Closed-form bounds for o-xylylene in the Hubbard model

The molecule is C₈H₈, with the SMILES C=C1C=CC=CC1=C. Its eight carbons, numbered in that order, have one π orbital each, and the eight bonds are 1–2–…–8 and 2–7. The Hamiltonian is H = −t Σ hᵢⱼ + U Σ nᵢ↑nᵢ↓, where hᵢⱼ = Σσ (c†ᵢσ cⱼσ + h.c.) hops along a bond. Here t = 1 and U = 3, so energies are in units of t.

We bracket E₀, the lowest energy of this finite lattice model with eight π electrons, from the bond graph and its spectrum. Working figures are rounded, while bounds come from interval arithmetic.

Bounds are rounded outwards (lower ones down, upper ones up), and working figures to the nearest. Gaps and percentages come from the printed bounds, and a percentage after “at least” is rounded down.

The graph is bipartite, with the four atoms 1, 3, 5 and 7 on one sublattice and four on the other, so by Lieb's theorem the ground state has spin 0. Its adjacency matrix A has no zero eigenvalues, and the eigenvalues are ±x, where y = x² solves y⁴ − 8y³ + 18y² − 13y + 1 = 0. So x = 2.1935, 1.2950, 1.1935 and 0.2950. Dropping the repulsion gives E₀ ≥ −2Σx ≥ −9.954.

Langer and Mattis's bound splits H − 6 by spin, into two copies of Tσ + 0.75Σsᵢ(nᵢσ − ½), where Tσ is one spin's hopping and sᵢ = 2nᵢ,−σ − 1 = ±1 is conserved. With s the diagonal matrix of those signs, each is at least −½tr√(A² + 0.5625 − 0.75(As + sA)). Changing sign on one sublattice reverses only the last term, so by concavity it can be dropped:
E₀ ≥ 6 − tr√(A² + 0.5625) ≈ 6 − 2(2.3182 + 1.4965 + 1.4096 + 0.8059) = −6.0604, and the certified bound is E₀ ≥ −6.061.

Counting closed walks avoids the eigenvalues. From tr A² = 16, Jensen's inequality gives E₀ ≥ 6 − 8√(2 + 0.5625) ≥ −6.807. The graph has eight bonds, 10 two-bond paths, 11 three-bond paths, two three-armed stars and one 6-cycle, so tr A⁴ = 2×8 + 4×10 = 56 and tr A⁶ = 2×8 + 12×10 + 6×11 + 12×2 + 12×1 = 238. The Gauss rule with these moments of y = x² has nodes at the roots of 4y² − 21y + 14, 0.784 and 4.466, with weights 5.358 and 2.642. It can only overestimate √(y + 0.5625), whose fourth derivative is negative, so E₀ ≥ −6.142, which recovers 89% of the 0.746 that Jensen lost.

For upper bounds, let the two spins fill the negative levels of −A with opposite staggered potentials ±Δ. At Δ = 1, with ω = √(x² + Δ²), each eigenvalue ±x contributes −x²/ω to the hopping energy and Δ/ω to the total staggered moment.

x | eigenvalues | ω | x²/ω | Δ/ω
2.1935 | 2 | 2.411 | 1.996 | 0.415
1.2950 | 2 | 1.636 | 1.025 | 0.611
1.1935 | 2 | 1.557 | 0.915 | 0.642
0.2950 | 2 | 1.043 | 0.083 | 0.959

The hopping energy is −8.038, and the moment per atom is m = 0.6568. Each atom's double occupancy is (1 − mᵢ²)/4, and uneven moments only lower the total, so this spin-density wave's repulsion is at most 6(1 − m²) ≈ 3.412, and E₀ ≤ −4.626. A self-consistent unrestricted determinant reaches −4.692, with |n↑ − n↓| = 0.81 (1, 8), 0.61 (3, 6), 0.58 (4, 5) and 0.50 (2, 7) on the atoms in brackets.

The free determinant Φ can also be mixed with Σ(nᵢ↑ − ½)(nᵢ↓ − ½)Φ. Φ's bond orders pᵢⱼ = (sign A)ᵢⱼ are 0.775 (1–2), 0.476 (2–3), 0.387 (2–7), 0.775 (3–4) and 0.537 (4–5) up to symmetry. Before rounding, they have Σp⁴ = 1.775 over all pairs and Σp³ = 2.291 over bonds. By Wick's theorem the new state has norm² v = (8 + 2×1.775)/16 = 0.722, and lies (9.954 + 2×2.291)/(4v) = 5.033 above Φ. This two-state mixture has about −3.954 + 2.5165 − √(2.5165² + 9v), and gives E₀ ≤ −5.019.

A product of singlets puts the six-electron ground state on the hexagon {2, 3, 4, 5, 6, 7} (at most −4.4333), and leaves one electron on each of atoms 1 and 8. The other two bonds average to zero, so E₀ ≤ −4.433.

With the two-state mixture, −6.061 ≤ E₀ ≤ −5.019, a gap of 21% of that state's binding energy from separate atoms. A Lanczos vector over 4900 determinants reaches −5.480, so at least 44% of that gap is on the upper side. Redoing the closed-form constructions at other U, with Δ retuned (to 0, the free determinant, for U ≤ 1), gives:

U | E₀ ≥ | ≤ spin-density wave | ≤ two-state mixture | ≤ product of singlets | gap to the best of these
0.5 | −9.037 | −8.953 | −8.989 | −7.275 | 0.53%
1 | −8.266 | −7.953 | −8.093 | −6.601 | 2.1%
2 | −7.025 | −6.041 | −6.473 | −5.409 | 8.5%
4 | −5.294 | −3.674 | −3.665 | −3.668 | 44%
8 | −3.404 | −1.954 | 1.316 | −2.048 | 66%
16 | −1.903 | −0.994 | 10.739 | −1.060 | 80%